Lower bounds from spin-reflection positivity for stilbene in the Pariser–Parr–Pople model

The molecule is C₁₄H₁₂, with the SMILES C(=Cc1ccccc1)c1ccccc1. Its 14 carbons, numbered in that order, have one π orbital each, and the 15 bonds are 1–2–…–8, 9–10–11–12–13–14, 1–9, 3–8 and 9–14. The Hamiltonian is H = −Σ tᵢⱼhᵢⱼ + U Σ nᵢ↑nᵢ↓ + Σ Vᵢⱼ(nᵢ − 1)(nⱼ − 1), where hᵢⱼ = Σσ (c†ᵢσ cⱼσ + h.c.) hops along a bond. The hopping tᵢⱼ is 2.6 eV on 1–2, 2.2 eV on 1–9 and 2–3, and 2.4 eV on the other bonds, with U = 8 eV. The geometry is idealized as flat, with bonds of 1.4 Å, regular rings, radial bonds from the rings and 120° angles in the chains; 9–1–2–3, 2–1–9–14 and 1–2–3–8 are trans. The last sum has each pair of atoms once. At r Å apart, Vᵢⱼ is the screened form U/(2√(1 + 0.6117r²)) rounded to 0.01 eV, which at the shortest distances gives 2.70 eV at 1.40 Å, 1.87 eV at 2.42 Å and 1.66 eV at 2.80 Å.

E(M) is the lowest energy of this finite lattice model with 14 π electrons and Sᶻ = M, that is, with total spin at least M. We certify these energies and the spin gap.

Bounds are rounded outwards (lower ones down, upper ones up), unless marked ≈. Differences and percentages come from the printed numbers.

Atoms 1, 3, 5, 7, 10, 12 and 14 form one sublattice, against seven in the other, and we start from half the difference, M = 0. Exchange particles and holes for the down spins, with a sign on one sublattice. A state becomes a 3432×3432 matrix W, indexed by the occupations a of seven up electrons and b of seven down holes. H acts as L(W) = TW + WT + D∘W, where T is the spinless hopping, ∘ multiplies entries, and D(a, b) = ½Σᵢⱼ Vᵢⱼ(aᵢ − bᵢ)(aⱼ − bⱼ) with Vᵢᵢ = 8 eV. Moving one electron from atom 1 to 2 costs D = 8 − 2.7 = 5.3 eV. The matrix V has no eigenvalue below 4.60 eV, so the cross term −a·Vb is minus a Gram matrix.

Replacing a Hermitian W by |W| can't raise that term and changes no other, so some lowest state has W₀ ⪰ 0 (Lieb). If W ≻ 0 and L(W) ⪰ eW, then E(0) tr(W₀W) = tr(W₀L(W)) ≥ e tr(W₀W). This matrix form of Barta's bound needs only 3432×3432 factorizations for 11,778,624 amplitudes. The Hückel levels are ±5.250, ±4.923, ±3.614, ±2.706, ±2.400 (twice) and ±1.365 eV. W = 1 has L(W) = 2T, so the lowest seven give e ≈ 2×(−22.658) = −45.316 eV. The best determinant found gives −26.29946 eV and a converged Lanczos vector −29.20424 eV. Errors below are measured from the latter, as shares of the correlation energy between the two, 2.90478 eV.

The matrix exp(−βT) is a projected spin-density-wave state, and multiplying its entries by exp(−gD), a Jastrow factor, keeps it positive (β and g are in 1/eV). With tr W² = 1 and δ = 10⁻⁷ added to the diagonal, the largest e and the Rayleigh quotient bracket E(0) (a dash is below −100):

β | g = 0 | g = 0.05 | g = 0.07
0.4 | [–, −26.9] | [−30.6, −27.0] | [−30.9, −26.5]
0.7 | [–, −26.8] | [−51, −28.80] | [−36.3, −28.94]
2 | [–, −26.2] | [–, −28.58] | [–, −28.92]

The best lower bound here, at β = 0.4 and g = 0.05, errs by 48%, and the best upper bound, at β = 0.7 and g = 0.07, by 9.1%. Lanczos vectors grown from W = 1 needn't be positive, so δ is tuned for their lower bounds.

steps | least eigenvalue of W | δ | E(0) ≥ | error | E(0) ≤ | error
8 | −0.01 | 0.3 | −34.05 | 167% | −27.748 | 50%
16 | −0.002 | 0.03 | −36.54 | 253% | −29.2018 | 0.084%

After 79 Lanczos steps, W's eigenvalues begin 0.875, 0.221, 0.194, 0.172 and 0.108, and 514 of the 3432 are below 10⁻⁷. With δ = 10⁻¹⁰ it proves −29.20426 ≤ E(0) ≤ −29.20424 eV, in 340 s. Other sectors go the same way.

M | size of W | free electrons | E(M) ≥ | E(M) ≤ | E(M) − E(M − 1)
0 | 3432 | −45.316 | −29.2043 | −29.2042 | –
1 | 3003 | −42.586 | −27.1040 | −27.1039 | [2.1002, 2.1004]
2 | 2002 | −37.786 | −24.0344 | −24.0343 | [3.0695, 3.0697]
3 | 1001 | −32.986 | −20.8022 | −20.8021 | [3.2321, 3.2323]
4 | 364 | −27.574 | −16.7724 | −16.7723 | [4.0297, 4.0299]
5 | 91 | −20.346 | −12.2891 | −12.2890 | [4.4832, 4.4834]
6 | 14 | −10.500 | −6.2397 | −6.2396 | [6.0493, 6.0495]
7 | 1 | 0.000 | 0.0000 | 0.0000 | [6.2396, 6.2397]

So the ground state is a singlet, and the lowest state of higher spin is 2.1002 to 2.1004 eV above it, against 2.730 eV for free electrons.